Casimir bounds for a Heisenberg magnet in a field on an open chain of seven sites

Site i has spin sᵢ and spin vector Sᵢ (ħ = 1). Enclose the lowest eigenvalue E₀ of
  (a) H = S₁·S₂ + S₂·S₃ + S₃·S₄ + S₄·S₅ + S₅·S₆ + S₆·S₇ − Σᵢ Sᵢᶻ, with spin 3/2 on sites 1, 2, 6 and 7; 1/2 on sites 3, 4 and 5
  (b) H = S₁·S₂ + S₂·S₃ + S₃·S₄ + S₄·S₅ + 5S₅·S₆ + 5S₆·S₇ − 17Σᵢ Sᵢᶻ, with all spins 3/2

Bounds are rounded outwards (lower ones down, upper ones up). Percentages come from the rounded numbers as printed.

(a) Giving each term its own lowest eigenvalue, E₀ ≥ −19. Larger blocks can do better, and the addition of angular momenta solves some of them.

If the spins of two groups of sites add up to p ≥ q, the scalar product of their spin vectors is at least −q(p + 1). Two groups of sites whose spins add up to p and q have, at total spin S, a scalar product of at least [S(S+1) − p(p+1) − q(q+1)]/2. When a block's field μ equals one of its allowed values of S, S(S+1)/2 − μS is least there. Allowing single bonds to take shares of the field, write H as the sum of the left sides in
  −S₅ᶻ ≥ −1/2
  S₁·S₂ − (S₁ + S₂)ᶻ ≥ (2 − 2·(15/4))/2 − 1 = −15/4
  S₂·S₃ ≥ −(1/2)·(5/2) = −5/4
  S₃·S₄ − (S₃ + S₄)ᶻ ≥ (2 − 2·(3/4))/2 − 1 = −3/4
  S₄·S₅ ≥ −(1/2)·(3/2) = −3/4
  S₅·S₆ ≥ −5/4
  S₆·S₇ − (S₆ + S₇)ᶻ ≥ −15/4
So E₀ ≥ −12.

Allowing stars (a site with some of its neighbours), write H as the sum of the left sides in
  (1/2)[S₁·S₂ − (S₁ + S₂)ᶻ] ≥ (1/2)[(2 − 2·(15/4))/2 − 1] = −15/8
  (1/2)[S₃·S₄ − (S₃ + S₄)ᶻ] ≥ (1/2)[(2 − 2·(3/4))/2 − 1] = −3/8
  (1/2)[S₄·S₅ − (S₄ + S₅)ᶻ] ≥ −3/8
  (1/2)[S₆·S₇ − (S₆ + S₇)ᶻ] ≥ −15/8
  (1/6)S₂·(S₁ + S₃) ≥ −(1/6)·(3/2)·3 = −3/4
  (1/3)[S₂·(S₁ + S₃) − (3/2)(S₁ + S₂ + S₃)ᶻ] ≥ (1/3)[(15/4 − 15/4 − 6)/2 − 9/4] = −7/4
  (1/2)S₃·(S₂ + S₄) ≥ −(1/2)·(1/2)·3 = −3/4
  (1/2)S₅·(S₄ + S₆) ≥ −3/4
  (1/6)S₆·(S₅ + S₇) ≥ −3/4
  (1/3)[S₆·(S₅ + S₇) − (3/2)(S₅ + S₆ + S₇)ᶻ] ≥ −7/4
The shared terms add up: 1/2 + 1/6 + 1/3 = 1 for S₁·S₂, S₆·S₇, S₅·S₆; −1/2 − (1/3)·(3/2) = −1 for S₁ᶻ, S₂ᶻ, S₃ᶻ, S₅ᶻ, S₆ᶻ, S₇ᶻ; 1/2 + 1/2 = 1 for S₃·S₄, S₄·S₅; −1/2 − 1/2 = −1 for S₄ᶻ; 1/6 + 1/3 + 1/2 = 1 for S₂·S₃. So E₀ ≥ −11.

For an upper bound, take the state with
  S₂ and S₁ + S₃ (spin 2) coupled to spin 1/2 up, with scalar product −9/2 and ⟨S₁ᶻ⟩ = 3/4, ⟨S₂ᶻ⟩ = −1/2, ⟨S₃ᶻ⟩ = 1/4
  S₅ + S₇ (spin 2) and S₆ coupled to spin 1/2 up, with scalar product −9/2 and ⟨S₅ᶻ⟩ = 1/4, ⟨S₆ᶻ⟩ = −1/2, ⟨S₇ᶻ⟩ = 3/4
  S₄ᶻ = 1/2
In a group of sites at its largest spin p, Sᵢ acts as sᵢ/p times the group's spin, and an inner bond gives sᵢsⱼ. The moments follow from a rule: if spins p and q are coupled to total spin S with Sᶻ = S, the first has the mean z component [S(S+1) + p(p+1) − q(q+1)]/(2S + 2). A bond between separate factors of the state gives ⟨Sᵢᶻ⟩⟨Sⱼᶻ⟩. This gives ⟨H⟩ = −27/8 − 9/8 + (1/4)·(1/2) + (1/2)·(1/4) − 9/8 − 27/8 − 3/2 = −41/4 = −10.25.

Hence −11 ≤ E₀ ≤ −10.25, a gap of 7.3% of the trial energy's depth below the spectrum's mean (at 0). Numerically (uncertified) E₀ ≈ −10.4595, so the lower bound has 72% of the slack.

(b) Term by term, E₀ ≥ −231.

Allowing single bonds to take shares of the field, write H as the sum of the left sides in
  (11/3)(−S₁·S₂) ≥ −33/4
  (11/3)(−S₃·S₄) ≥ −33/4
  3(−S₁ᶻ) ≥ −9/2
  7(−S₅ᶻ) ≥ −21/2
  7(−S₇ᶻ) ≥ −21/2
  (14/3)[S₁·S₂ − 3(S₁ + S₂)ᶻ] ≥ (14/3)[(12 − 2·(15/4))/2 − 9] = −63/2
  S₂·S₃ − 3(S₂ + S₃)ᶻ ≥ (12 − 2·(15/4))/2 − 9 = −27/4
  (14/3)[S₃·S₄ − 3(S₃ + S₄)ᶻ] ≥ −63/2
  S₄·S₅ − 3(S₄ + S₅)ᶻ ≥ −27/4
  3[S₅·S₆ − (S₅ + S₆)ᶻ] ≥ 3[(2 − 2·(15/4))/2 − 1] = −45/4
  2[S₅·S₆ − 2(S₅ + S₆)ᶻ] ≥ 2[(6 − 2·(15/4))/2 − 4] = −19/2
  5[S₆·S₇ − 2(S₆ + S₇)ᶻ] ≥ 5[(6 − 2·(15/4))/2 − 4] = −95/4
Here −11/3 + 14/3 = 1 for S₁·S₂, S₃·S₄; −3 − (14/3)·3 = −17 for S₁ᶻ; −7 − 1·3 − 3 − 2·2 = −17 for S₅ᶻ; −7 − 5·2 = −17 for S₇ᶻ; −(14/3)·3 − 1·3 = −17 for S₂ᶻ, S₄ᶻ; −1·3 − (14/3)·3 = −17 for S₃ᶻ; 3 + 2 = 5 for S₅·S₆; −3 − 2·2 − 5·2 = −17 for S₆ᶻ. So E₀ ≥ −163.

Allowing stars, write H as the sum of the left sides in
  (16/9)(−S₁·S₂) ≥ −4
  (25/9)(−S₂·S₃) ≥ −25/4
  (9/2)(−S₁ᶻ) ≥ −27/4
  (37/4)(−S₄ᶻ) ≥ −111/8
  (7/4)(−S₇ᶻ) ≥ −21/8
  (1/2)[S₄·S₅ − 3(S₄ + S₅)ᶻ] ≥ (1/2)[(12 − 2·(15/4))/2 − 9] = −27/8
  (1/2)[S₆·S₇ − 3(S₆ + S₇)ᶻ] ≥ −27/8
  (25/9)[S₂·(S₁ + S₃) − (9/2)(S₁ + S₂ + S₃)ᶻ] ≥ (25/9)[(99/4 − 15/4 − 12)/2 − 81/4] = −175/4
  S₃·(S₂ + S₄) − (9/2)(S₂ + S₃ + S₄)ᶻ ≥ (99/4 − 15/4 − 12)/2 − 81/4 = −63/4
  (1/2)[S₅·(S₄ + S₆) − (7/2)(S₄ + S₅ + S₆)ᶻ] ≥ (1/2)[(63/4 − 15/4 − 12)/2 − 49/4] = −49/8
  2[S₆·(S₅ + S₇) − (5/2)(S₅ + S₆ + S₇)ᶻ] ≥ 2[(35/4 − 15/4 − 12)/2 − 25/4] = −39/2
  (5/2)[S₆·(S₅ + S₇) − (7/2)(S₅ + S₆ + S₇)ᶻ] ≥ (5/2)[(63/4 − 15/4 − 12)/2 − 49/4] = −245/8
Here −16/9 + 25/9 = 1 for S₁·S₂; −25/9 + 25/9 + 1 = 1 for S₂·S₃; −9/2 − (25/9)·(9/2) = −17 for S₁ᶻ; −37/4 − (1/2)·3 − 1·(9/2) − (1/2)·(7/2) = −17 for S₄ᶻ; −7/4 − (1/2)·3 − 2·(5/2) − (5/2)·(7/2) = −17 for S₇ᶻ; 1/2 + 1/2 = 1 for S₄·S₅; −(1/2)·3 − (1/2)·(7/2) − 2·(5/2) − (5/2)·(7/2) = −17 for S₅ᶻ, S₆ᶻ; 1/2 + 2 + 5/2 = 5 for S₆·S₇, S₅·S₆; −(25/9)·(9/2) − 1·(9/2) = −17 for S₂ᶻ, S₃ᶻ. So E₀ ≥ −156.

For an upper bound, take the state with
  S₅ + S₇ (spin 3) and S₆ coupled to spin 5/2 up, with scalar product −7/2 and ⟨S₅ᶻ⟩ = ⟨S₇ᶻ⟩ = 17/14, ⟨S₆ᶻ⟩ = 1/14
  S₁ᶻ = S₂ᶻ = S₃ᶻ = S₄ᶻ = 3/2
This gives ⟨H⟩ = (3/2)·(3/2) + (3/2)·(3/2) + (3/2)·(3/2) + (3/2)·(17/14) + 5·(−7/4) + 5·(−7/4) − 17·(17/2) = −1074/7 ≤ −153.4285.

Hence −156 ≤ E₀ ≤ −153.4285, a gap of 1.7% of the trial energy's depth below the spectrum's mean (at 0).